Casimir inequalities for a spin-(1, ½) Heisenberg strip with two sites, two hexagons and one octagon per cell

Each cell n ∈ ℤ has spins aₙ and bₙ of lengths 1 and ½ (ħ = 1), and

H = Σₙ [aₙ·bₙ + aₙ·bₙ₊₁ + bₙ·aₙ₊₂].

Bound the ground-state energy per cell, e, in exact rationals by adding angular momenta.

Bounds and percentage ranges are rounded outwards (lower ends down, upper ends up), but a fraction's decimal after ≈ is rounded to the nearest. The gap and percentages come from the printed bounds.

Averaged over n, let x = ⟨aₙ·bₙ⟩, y = ⟨aₙ·bₙ₊₁⟩ and z = ⟨bₙ·aₙ₊₂⟩, so that e = x + y + z. A block here is two groups of spins, with one coupling inside each and one between them. The pairs in a group of total length A add up to [A(A + 1) − Σs(s + 1)]/2, and groups of lengths A ≥ B have a scalar product in [−B(A + 1), AB]. A block's lowest level is a linear inequality on the means, and a linear program combines these.

Single bonds give x ≥ −1, y ≥ −1 and z ≥ −1, so e ≥ −1 − 1 − 1 = −3.

Blocks of three spins:
- b₂·(a₁ + a₂) ≥ −½×(2 + 1), so x + y ≥ −3/2 (the last optimum had −2).
- b₁·(a₁ + a₃) ≥ −½×(2 + 1), so x + z ≥ −3/2 (was −2).
- b₂·(a₁ + a₄) ≥ −½×(2 + 1), so y + z ≥ −3/2 (was −2).
Then e = (1/2)(x + y) + (1/2)(x + z) + (1/2)(y + z) ≥ −3/4 − 3/4 − 3/4 = −9/4 = −2.25. An optimal point is x = −3/4, y = −3/4, z = −3/4.

Blocks of four spins:
- b₂·(a₁ + a₂ + a₄) ≥ −½×(3 + 1), so x + y + z ≥ −2 (was −9/4).
Then e = (x + y + z) ≥ −2. An optimal point is x = −1/2, y = −1/2, z = −1. Such blocks of five or six gain nothing in x, y and z alone.

All two-group blocks of up to six among seven consecutive spins (ordered a₁, b₁, a₂, …), with 12 unknowns, stay at −2.

From above, take products of blocks in which two groups at full length are coupled to their least total spin. The projection theorem gives the moments, and a bond between blocks has their product. Periods of 1, 2, 3 and 4 cells were searched.
- Single spins, repeated every cell: point a₁ up and b₁ down. Then x = −1/2, y = −1/2 and z = −1/2, so e ≤ −3/2 = −1.5.
- Pairs: nothing lower was found.
- Up to five spins, repeated every four cells: couple a₃ + a₄ + a₆ (spin 3) with b₄ to total spin 5/2, pointing up, so that, for example, ⟨a₃·b₄⟩ = −2/3, ⟨aᶻ₃⟩ = 20/21 and ⟨bᶻ₄⟩ = −5/14; point a₁ up and b₁, b₂, b₃ down. Then x = (−1/2 − 2×10/21 − 2/3)/4 = −89/168, y = (−1/2 − 2×10/21 − 2/3)/4 = −89/168 and z = (−2×10/21 − 1/2 − 2/3)/4 = −89/168, so e ≤ −89/56 ≈ −1.5893.

Numerically, locally translation-invariant density matrices on 9 spins certify e ≥ −1.966 (2 s for the best cluster tried), and a matrix-product state of bond dimension 32 certifies e ≤ −1.918 (0.8 s). The gap between the rational bounds −2 and −89/56 is 0.411, about 21% of |e| ≈ 1.918. By the numerical bounds, the rational lower bound's own error is 8 to 20% of that gap.

The matrix-product state has x = −0.644, y = −0.639 and z = −0.636 (uncertified).

With coupling J on the z bonds, e = x + y + Jz. The inequalities above give:

J | optimal x, y, z | e ≥
0 to 1 | −1/2, −1, −1/2 | −3/2 − (1/2)J
1 to 4 | −1/2, −1/2, −1 | −1 − J